Order of two Bloch levels at M in a hexagonal lattice with space group P6/mcc

A particle in the infinite continuum has H = −∇² + V, with

V = −0.1 C₁ + 0.2 C₂ + 0.1 C₃
C₁ = cos x + cos y + cos(x − y)
C₂ = cos 2z
C₃ = [cos(3x − 2y) − cos(3x − y) − cos(2x − 3y) + cos(2x + y) + cos(x − 3y) − cos(x + 2y)] cos z

The coordinates are the phases bᵢ·r of the cell's reciprocal basis, so ∇² = ∂x² + ∂x∂y + ∂y² + 0.25∂z², with energies in units of ħ²b₁²/2m. Reciprocal vectors G = (h, j, l) have integer entries, and |G|² = h² + hj + j² + 0.25l².

At Bloch vector k = (1/2, 0, 0), sector A is even under (x, y, z) → (x, x − y, z + π) and (x, y, −z), and odd under (−x, −x + y, z + π). Sector B is even under (−x, −x + y, z + π), (x, x − y, z + π) and (x, y, −z). Bound their lowest levels, E_A and E_B, and Δ = E_B − E_A.

Bounds and percentage ranges are rounded outwards (lower limits down, upper ones up). Percentages and bounds on Δ come from the printed numbers.

Term by term V ≥ −(0.1×3 + 0.2×1 + 0.1×6) = −1.1, and subdividing the cell proves V ≥ v = −0.501.

Sector A has symmetrized waves of kinetic energy 0.25, 1, 1.25, …, of which 19 are needed.

function | kinetic energy t | mean square
f₁ = sin(x/2) | 0.25 | 1/2
f₂ = sin(x/2) cos 2z | 1.25 | 1/4
f₃ = sin(3x/2 − y) + sin(x/2 + y) | 1.75 | 1
f₄ = sin(3x/2) | 2.25 | 1/2
f₅ = sin(3x/2 − y) cos 2z + sin(x/2 + y) cos 2z | 2.75 | 1/2
f₆ = sin(3x/2) cos 2z | 3.25 | 1/4
f₇ = sin(x/2) cos 4z | 4.25 | 1/4
f₈ = sin(5x/2 − y) cos z − sin(3x/2 + y) cos z | 5 | 1/2
f₉ = sin(5x/2 − 2y) cos z − sin(x/2 + 2y) cos z | 5.5 | 1/2
f₁₀ = sin(5x/2 − y) cos 3z − sin(3x/2 + y) cos 3z | 7 | 1/2
f₁₁ = sin(3x/2 − 3y) cos z | 7 | 1/4
f₁₂ = sin(5x/2 − 2y) cos 3z − sin(x/2 + 2y) cos 3z | 7.5 | 1/2
f₁₃ = sin(5x/2 − 3y) cos z + sin(x/2 − 3y) cos z | 8 | 1/2
f₁₄ = sin(3x/2 − 3y) cos 3z | 9 | 1/4
f₁₅ = sin(7x/2 − 2y) cos z − sin(3x/2 + 2y) cos z | 9.5 | 1/2
f₁₆ = sin(7x/2 − y) cos z − sin(5x/2 + y) cos z | 10 | 1/2
f₁₇ = sin(5x/2 − 3y) cos 3z + sin(x/2 − 3y) cos 3z | 10 | 1/2
f₁₈ = sin(7x/2 − 2y) cos 3z − sin(3x/2 + 2y) cos 3z | 11.5 | 1/2
f₁₉ = sin(7x/2 − y) cos 3z − sin(5x/2 + y) cos 3z | 12 | 1/2

C₁f₁ = −(1/2) f₁ + (1/2) f₃ + (1/2) f₄
C₂f₁ = f₂
C₃f₁ = (1/2) f₈ − (1/2) f₉ + f₁₁ − (1/2) f₁₃ + (1/2) f₁₅ − (1/2) f₁₆
Vf₁ = 0.05 f₁ + 0.2 f₂ − 0.05 f₃ − 0.05 f₄ + 0.05 f₈ − 0.05 f₉ + 0.1 f₁₁ − 0.05 f₁₃ + 0.05 f₁₅ − 0.05 f₁₆
C₁f₂ = −(1/2) f₂ + (1/2) f₅ + (1/2) f₆
C₂f₂ = (1/2) f₁ + (1/2) f₇
C₃f₂ = (1/4) f₈ − (1/4) f₉ + (1/4) f₁₀ + (1/2) f₁₁ − (1/4) f₁₂ − (1/4) f₁₃ + (1/2) f₁₄ + (1/4) f₁₅ − (1/4) f₁₆ − (1/4) f₁₇ + (1/4) f₁₈ − (1/4) f₁₉
Vf₂ = 0.1 f₁ + 0.05 f₂ − 0.05 f₅ − 0.05 f₆ + 0.1 f₇ + 0.025 f₈ − 0.025 f₉ + 0.025 f₁₀ + 0.05 f₁₁ − 0.025 f₁₂ − 0.025 f₁₃ + 0.05 f₁₄ + 0.025 f₁₅ − 0.025 f₁₆ − 0.025 f₁₇ + 0.025 f₁₈ − 0.025 f₁₉

So f₁ has energy θ = 0.25 + 0.05 = 0.3, and squared couplings (after normalization) w₂ = 0.2²/2 = 0.02, w₃ = 0.05²×2 = 0.005, w₄ = 0.05² = 0.0025, w₈ = 0.05² = 0.0025, w₉ = 0.05² = 0.0025, w₁₁ = 0.1²/2 = 0.005, w₁₃ = 0.05² = 0.0025, w₁₅ = 0.05² = 0.0025 and w₁₆ = 0.05² = 0.0025. Orthogonal to f₁ and f₂, H ≥ t + v ≥ 1 − 0.501 = 0.499. So E = 0.2712 is a lower bound if the Schur complement of H − E on f₁ and f₂ is nonnegative. Each other function lowers that by at most the product of its couplings over t + v − E, which leaves 1/2 × [[a, b], [b, c]], with
a = 0.0288 − 0.005/0.9778 − 0.0025/1.4778 − 0.0025/4.2278 − 0.0025/4.7278 − 0.005/6.2278 − 0.0025/7.2278 − 0.0025/8.7278 − 0.0025/9.2278 ≥ 0.01916
c = 0.5144 − 0.0025/1.9778 − 0.00125/2.4778 − 0.005/3.4778 − 0.000625/4.2278 − 0.000625/4.7278 − 0.001875/6.2278 − 0.000625/6.7278 − 0.000625/7.2278 − 0.00125/8.2278 − 0.000625/8.7278 − 0.00125/9.2278 − 0.000625/10.7278 − 0.000625/11.2278 ≥ 0.50996
|b| = |0.1 − 0.00125/4.2278 − 0.00125/4.7278 − 0.0025/6.2278 − 0.00125/7.2278 − 0.00125/8.7278 − 0.00125/9.2278| ≤ 0.09859
As a > 0 and ac ≥ b², E_A ≥ 0.2712. From above, f₁ + u f₂ has energy (0.3 + 0.2 u + 0.65 u²)/(1 + 0.5 u²), and u = −0.2 gives E_A ≤ 0.2804.

Sector B starts at t = 0.25, 0.75, 1.25, …, of which 15 are needed.

function | t | mean square
g₁ = cos(x/2) | 0.25 | 1/2
g₂ = cos(x/2 − y) | 0.75 | 1/2
g₃ = cos(x/2) cos 2z | 1.25 | 1/4
g₄ = cos(3x/2 − y) + cos(x/2 + y) | 1.75 | 1
g₅ = cos(x/2 − y) cos 2z | 1.75 | 1/4
g₆ = cos(3x/2) | 2.25 | 1/2
g₇ = cos(3x/2 − 2y) + cos(x/2 − 2y) | 3.25 | 1
g₈ = cos(3x/2 − 2y) cos z − cos(x/2 − 2y) cos z | 3.5 | 1/2
g₉ = cos(5x/2 − y) cos z − cos(3x/2 + y) cos z | 5 | 1/2
g₁₀ = cos(5x/2 − 2y) cos z − cos(x/2 + 2y) cos z | 5.5 | 1/2
g₁₁ = cos(5x/2 − 3y) cos z − cos(x/2 − 3y) cos z | 8 | 1/2
g₁₂ = cos(7x/2 − 2y) cos z − cos(3x/2 + 2y) cos z | 9.5 | 1/2
g₁₃ = cos(7x/2 − y) cos z − cos(5x/2 + y) cos z | 10 | 1/2
g₁₄ = cos(7x/2 − 3y) cos z − cos(x/2 + 3y) cos z | 11 | 1/2
g₁₅ = cos(5x/2 − 4y) cos z − cos(3x/2 − 4y) cos z | 12.5 | 1/2

C₁g₁ = (1/2) g₁ + g₂ + (1/2) g₄ + (1/2) g₆
C₂g₁ = g₃
C₃g₁ = −(1/2) g₉ + (1/2) g₁₀ − (1/2) g₁₁ + (1/2) g₁₂ − (1/2) g₁₃
Vg₁ = −0.05 g₁ − 0.1 g₂ + 0.2 g₃ − 0.05 g₄ − 0.05 g₆ − 0.05 g₉ + 0.05 g₁₀ − 0.05 g₁₁ + 0.05 g₁₂ − 0.05 g₁₃
C₁g₂ = g₁ + (1/2) g₄ + (1/2) g₇
C₂g₂ = g₅
C₃g₂ = −(1/2) g₈ + (1/2) g₉ − (1/2) g₁₂ + (1/2) g₁₄ − (1/2) g₁₅
Vg₂ = −0.1 g₁ − 0.05 g₄ + 0.2 g₅ − 0.05 g₇ − 0.05 g₈ + 0.05 g₉ − 0.05 g₁₂ + 0.05 g₁₄ − 0.05 g₁₅

Here θ = 0.25 − 0.05 = 0.2, and w₂ = 0.1² = 0.01, w₃ = 0.2²/2 = 0.02, w₄ = 0.05²×2 = 0.005, w₆ = 0.05² = 0.0025, w₉ = 0.05² = 0.0025, w₁₀ = 0.05² = 0.0025, w₁₁ = 0.05² = 0.0025, w₁₂ = 0.05² = 0.0025 and w₁₃ = 0.05² = 0.0025. Keeping g₁ and g₂, with E = 0.14 below 1.25 − 0.501:
a = 0.06 − 0.02/0.609 − 0.005/1.109 − 0.0025/1.609 − 0.0025/4.359 − 0.0025/4.859 − 0.0025/7.359 − 0.0025/8.859 − 0.0025/9.359 ≥ 0.0191
c = 0.61 − 0.025/1.109 − 0.005/2.609 − 0.0025/2.859 − 0.0025/4.359 − 0.0025/8.859 − 0.0025/10.359 − 0.0025/11.859 ≥ 0.5833
|b| = |−0.1 − 0.005/1.109 + 0.0025/4.359 + 0.0025/8.859| ≤ 0.1037
As a > 0 and ac ≥ b², E_B ≥ 0.14. From above, g₁ + u g₂ has energy (0.2 − 0.2 u + 0.75 u²)/(1 + u²), and u = 0.18 gives E_B ≤ 0.183.

So far −0.1404 ≤ Δ ≤ −0.0882, which already puts B lower. Now let P project on a sector's n functions of least kinetic energy, listed above or not. Ritz's upper bound ignores the rest. Schur's lower bound keeps the couplings to them, but lowers V to −0.501 among them. Aronszajn's lowers W = V + 0.501 ≥ 0 to WP(PWP)⁻¹PW, and also bounds the second level, which Temple's inequality needs.

sector | n | Ritz (upper) | Schur | Aronszajn | Temple | (upper − best lower)/splitting | time
A | 1 | 0.300 | 0.250 | 0.254 | 0.073 | 39% | 4 ms
A | 3 | 0.2804 | 0.2713 | 0.2714 | 0.2528 | 7.7% | 4 ms
A | 7 | 0.2756 | 0.2731 | 0.2731 | 0.2577 | 2.1% | 5 ms
A | 16 | 0.2751 | 0.2732 | 0.2732 | 0.2602 | 1.6% | 7 ms
A | 36 | 0.27380 | 0.27336 | 0.27336 | 0.26898 | 0.37% | 12 ms
A | 82 | 0.27339422 | 0.27339362 | 0.27339362 | 0.27338104 | 0.00051% | 26 ms
B | 1 | 0.200 | 0.096 | 0.110 | −0.229 | 77% | 5 ms
B | 3 | 0.1637 | 0.1532 | 0.1538 | 0.1290 | 8.4% | 4 ms
B | 7 | 0.1574 | 0.1557 | 0.1557 | 0.1422 | 1.4% | 5 ms
B | 16 | 0.1571 | 0.1557 | 0.1557 | 0.1435 | 1.2% | 7 ms
B | 36 | 0.15623 | 0.15587 | 0.15587 | 0.15066 | 0.31% | 10 ms
B | 82 | 0.15589689 | 0.15589645 | 0.15589645 | 0.15588396 | 0.00037% | 26 ms

Hence −0.11749777 ≤ Δ ≤ −0.11749673, and B is lower. Among all the levels at this k (uncertified), E_A is band 2 and E_B is band 1.

First-order perturbation theory gives Δ = −0.1. Second order gives 0.3 − 0.02/1 − 0.005/1.5 − 0.0025/2 − 0.0025/4.75 − 0.0025/5.25 − 0.005/6.75 − 0.0025/7.75 − 0.0025/9.25 − 0.0025/9.75 ≈ 0.272824 for A, which is provably too low, by 0.48% to 0.49% of |Δ|. For B it gives 0.2 − 0.01/0.5 − 0.02/1 − 0.005/1.5 − 0.0025/2 − 0.0025/4.75 − 0.0025/5.25 − 0.0025/7.75 − 0.0025/9.25 − 0.0025/9.75 ≈ 0.153565, which is provably too low, by about 2.0% of |Δ|.

Against E_A ≈ 0.273394, at n = 7 the Ritz value, 0.275527, is 0.002133 too high and the Schur bound, 0.273153, is 0.000241 too low. The omitted part of the state has mean kinetic energy 6.4 and mean potential 0.12 (uncertified), where the bound assumes −0.501. Giving every omitted function the least of their kinetic energies, 3, makes the Schur bound 0.269080, which multiplies its error by 18. Using the floor −1.1 instead makes the Schur bound 0.272859, which multiplies its error by 2.2.